Anisotropic two-photon Rabi model with a Stark term: bounds on ⟨a†a⟩

A doublet (σz = ±1, σ₊ = σ₋† = |↑⟩⟨↓|) couples to an untruncated oscillator a. In units of a's quantum,
H = a†a + 0.5σz − 0.1σz a†a + 0.2(a²σ₊ + a†²σ₋) + 0.3(a†²σ₊ + a²σ₋).
Enclose ⟨a†a⟩ in the lowest of the states that H connects to |0,↓⟩ (no quanta).

Bounds are rounded outwards (lower ones down, upper ones up), and pivots are rounded down. Widths come from the printed numbers.

a²σ₊ annihilates |0,↓⟩, and a†²σ₊ and a†²σ₋ alternately generate |0,↓⟩, |2,↑⟩, |4,↓⟩, |6,↑⟩, |8,↓⟩, …. In this chain d(n) = ⟨n|H|n⟩ and β(n) = ⟨n−1|H|n⟩², counting sites from 0.
|4j,↓⟩: d(2j) = 4j − 0.5 + 0.1(4j) = 4.4j − 0.5, β(2j) = 0.04(4j)(4j−1).
|4j+2,↑⟩: d(2j+1) = (4j+2) + 0.5 − 0.1(4j+2) = 3.6j + 2.3, β(2j+1) = 0.09(4j+2)(4j+1).
Thus d = −0.5, 2.3, 3.9, 5.9, 8.3, 9.5, 12.7, 13.1, … and β = 0, 0.18, 0.48, 2.7, 2.24, 8.1, 5.28, 16.38, ….

The lowest state is a trial state for H + εa†a, whose lowest level therefore obeys E(ε) ≤ E(0) + ε⟨a†a⟩. So E(0) is needed from above, and E(±ε) from below. The state ψ = (200, −31, 5, −1) has Σψ² = 40987 and Σdψ² = −20000 + 2210.3 + 97.5 + 5.9 = −17686.3, and the links subtract 2(6200√0.18 + 155√0.48 + 5√2.7) ≥ 5492, so ⟨H⟩ ≤ (−17686.3 − 5492)/40987 ≤ −0.5655. Its own value of a†a, (1922 + 100 + 6)/40987 ≈ 0.0495, is no bound.

For ε = 0.05, d(2j) = 4.6j − 0.5 and d(2j+1) = 3.8j + 2.4. For any weight q > 0, a link can lower the energy by at most qψ(n)² + (β/q)ψ(n−1)², by a completed square. So H ≥ diag R, with R(n) = d(n) − q(n) − β(n+1)/q(n+1) and q(0) = 0. The weights q(2j) = 0.625(4j) and q(2j+1) = 0.625(4j+2) give
R(2j) = 4.6j − 0.5 − 0.625(4j) − 0.144(4j+1) = 1.524j − 0.644,
R(2j+1) = 3.8j + 2.4 − 0.625(4j+2) − 0.064(4j+3) = 1.044j + 0.958.
Beyond site 3, R(n) ≥ R(4) = 2.404 ≥ x = −0.5633, so there the pivots of H − x, eliminated inwards by p(n) = d(n) − x − β(n+1)/p(n+1), are at least q(n). From q(4) = 5, rounding down:
p(3): 6.7633 − 2.24/5 → 6.3153
p(2): 4.6633 − 2.7/6.3153 → 4.2357
p(1): 2.9633 − 0.48/4.2357 → 2.8499
p(0): 0.0633 − 0.18/2.8499 → 0.0001
All are positive, so E(0.05) ≥ −0.5633.

For ε = −0.05, d(2j) = 4.2j − 0.5 and d(2j+1) = 3.4j + 2.2. The same q gives R(2j) = 1.124j − 0.644 and R(2j+1) = 0.644j + 0.758. Beyond site 3, R(n) ≥ R(4) = 1.604 ≥ x = −0.5683, and from q(4) = 5:
p(3): 6.1683 − 2.24/5 → 5.7203
p(2): 4.2683 − 2.7/5.7203 → 3.7962
p(1): 2.7683 − 0.48/3.7962 → 2.6418
p(0): 0.0683 − 0.18/2.6418 → 0.0001
So E(−0.05) ≥ −0.5683.

Hence ⟨a†a⟩ ≥ (−0.5633 + 0.5655)/0.05 = 0.044 and ⟨a†a⟩ ≤ (−0.5655 + 0.5683)/0.05 = 0.056. With more digits in the energies, and ⟨a†a⟩ ≈ 0.0496 as the scale:
last site kept | ε | lower | upper | width/⟨a†a⟩
1 | ±0.1 | 0.001 | 0.097 | 1.9
1 | ±0.01 | −0.40 | 0.50 | 18
1 | ±0.001 | −4.36 | 4.46 | 178
3 | ±0.1 | 0.0457 | 0.0544 | 0.18
3 | ±0.01 | 0.0471 | 0.0523 | 0.10
3 | ±0.001 | 0.028 | 0.072 | 0.89
7 | ±0.1 | 0.0459 | 0.0541 | 0.17
7 | ±0.01 | 0.04924 | 0.05005 | 0.016
7 | ±0.001 | 0.049601 | 0.049684 | 0.0017

The curvature −E″(0) ≈ 0.081 adds about 0.081|ε| to the width at small ε, while errors in the energies are divided by |ε|. From the row with last site 7 and ε = ±0.001, 0.049601 ≤ ⟨a†a⟩ ≤ 0.049684.